Certifying the spin gap of an acyclic C₁₂H₁₄ non-Kekulé diradical in the Hubbard model

The molecule is C₁₂H₁₄, with the SMILES [CH2]C([CH2])=C(C=C)C=CC(=C)C=C. Its 12 carbons, numbered in that order, have one π orbital each, and the 11 bonds are 1–2–3, 4–5–6, 7–8–9–10, 11–12, 2–4, 4–7 and 9–11. The Hamiltonian is H = −t Σ hᵢⱼ + U Σ nᵢ↑nᵢ↓, where hᵢⱼ = Σσ (c†ᵢσ cⱼσ + h.c.) hops along a bond. Here t = 1 and U = 2, so energies are in units of t.

For 12 π electrons in this finite lattice model, E(S) is the lowest energy with total spin S. Which spin lies lowest, and by how much?

Bounds are rounded outwards (lower ones down, upper ones up). Gaps and ratios come from the rounded numbers.

The Hückel levels are ±2.1526, ±1.8637, ±1.2356, ±1, ±0.6052 and 0 (twice), so 12 free electrons leave an open shell, with two in the two orbitals at 0. That level is spanned by |1⟩ − |3⟩ and |1⟩ − |4⟩ + |6⟩ + |8⟩ − |10⟩. Atoms 1, 3, 4, 6, 8, 10 and 11 form one sublattice, against five in the other, so Lieb's theorem gives S = 1, but not the size of the gap. The table has the first four of the seven possible spins.

S | multiplets | free electrons | E(S) ≤ (Lanczos vector)
0 | 226,512 | −13.71 | −8.978
1 | 382,239 | −13.71 | −9.098
2 | 196,625 | −12.50 | −8.302
3 | 44,044 | −10.50 | −6.994

The trial states suggest Δ = E(0) − E(1) ≈ 0.120, but a positive lower bound on Δ needs a lower bound on E(0) above −9.098. We minimize ⟨H⟩ over moments for which ⟨A†B⟩ is a positive semidefinite matrix, and verify the dual solution in interval arithmetic. The sector enters as ⟨A†Z⟩ = 0 for Z = Σnᵢ − 12 and the total Sᶻ − S and S⁺, which annihilate a multiplet's top state. Moments are averaged over particle–hole conjugation and the symmetry (1↔3). Rung 0 draws A and B from 1, cᵢσ, nᵢ, nᵢ↑nᵢ↓, cᵢ↑cᵢ↓ and the spins Sᵢ, and each later rung adds a family, all together with adjoints, spin-rotated images and i ↔ j.

rung | added | moments | seconds | E(0) ≥ | E(1) ≥ | Δ ≥ | Δ ≤
0 | – | 265 and 469 | 0.4 | −13.715 | −13.715 | −4.617 | 4.737
1 | nᵢ↓cᵢ↑ on the 12 atoms | 346 and 636 | 0.6 | −9.752 | −9.523 | −0.654 | 0.545
2 | Sᶻᵢcⱼ↑ + S⁻ᵢcⱼ↓ on the 11 bonds | 608 and 1195 | 2.3 | −9.348 | −9.262 | −0.250 | 0.284
3 | Sᶻᵢcₖ↑ + S⁻ᵢcₖ↓ on the 13 pairs i, k two bonds apart | 1120 and 2266 | 10 | −9.227 | −9.197 | −0.129 | 0.219
4 | c†ᵢσ cⱼσ′ and cᵢσ cⱼσ′ on the 11 bonds | 1416 and 2950 | 20 | −9.220 | −9.191 | −0.122 | 0.213
5 | c†ⱼ↓cᵢ↑cᵢ↓ on the 11 bonds | 1945 and 4064 | 40 | −9.204 | −9.176 | −0.106 | 0.198

No rung proves Δ > 0: the last leaves 0.226 between the bounds on E(0), which is 1.9 times the expected gap. The differences of each rung's two lower bounds, −0.229, −0.086, −0.030, −0.029 and −0.028 from rung 1 on, are only estimates, and rungs 1, 2, 3, 4 and 5 have the sign opposite to the trial states'.

Fixing Sᶻ = 0 alone could never prove this order, since the triplet has such a component too. At rung 2 the bound with no condition on the spin is −9.357, against −9.348 for S = 0.

Some uncertified moments at rung 5, beside the symmetry-averaged trial states', are:

moment | S = 0, optimum | S = 0, trial | S = 1, optimum | S = 1, trial
⟨Sᶻ₁⟩ | 0.000 | 0.000 | 0.319 | 0.325
⟨Sᶻ₂⟩ | 0.000 | 0.000 | −0.074 | −0.082
⟨Sᶻ₄⟩ | 0.000 | 0.000 | 0.135 | 0.158
⟨Sᶻ₅⟩ | 0.000 | 0.000 | −0.044 | −0.056
⟨Sᶻ₆⟩ | 0.000 | 0.000 | 0.138 | 0.153
⟨Sᶻ₇⟩ | 0.000 | 0.000 | −0.048 | −0.067
⟨Sᶻ₈⟩ | 0.000 | 0.000 | 0.128 | 0.150
⟨Sᶻ₉⟩ | 0.000 | 0.000 | −0.030 | −0.043
⟨h₁₂⟩ | 1.156 | 1.248 | 1.163 | 1.172
⟨h₂₄⟩ | 0.833 | 0.577 | 0.823 | 0.808
⟨h₄₅⟩ | 0.957 | 0.977 | 0.942 | 0.926
⟨h₄₇⟩ | 1.122 | 1.235 | 1.093 | 1.085
⟨h₅₆⟩ | 1.504 | 1.495 | 1.523 | 1.543
⟨h₇₈⟩ | 1.270 | 1.163 | 1.298 | 1.317
⟨h₈₉⟩ | 0.986 | 1.004 | 0.953 | 0.914
⟨h₉,₁₀⟩ | 1.329 | 1.319 | 1.345 | 1.405
electrons per orbital at −1.0000 | 1.906 | 1.902 | 1.905 | 1.905
electrons per orbital at −0.6052 | 1.849 | 1.843 | 1.826 | 1.851
electrons per orbital at 0.0000 | 1.000 | 1.000 | 1.000 | 1.000
electrons per orbital at 0.6052 | 0.151 | 0.157 | 0.174 | 0.149

For other values of U the first rungs give these lower bounds on Δ.

U | E(1) ≤ | E(0) ≤ | difference | rung 1 | rung 2 | rung 3
1 | −11.163 | −11.081 | 0.082 | −0.325 | −0.119 | −0.056
4 | −6.252 | −6.125 | 0.127 | −1.071 | −0.413 | −0.197
8 | −3.588 | −3.501 | 0.087 | −1.110 | −0.395 | −0.142
16 | −1.871 | −1.824 | 0.047 | −0.750 | −0.238 | −0.060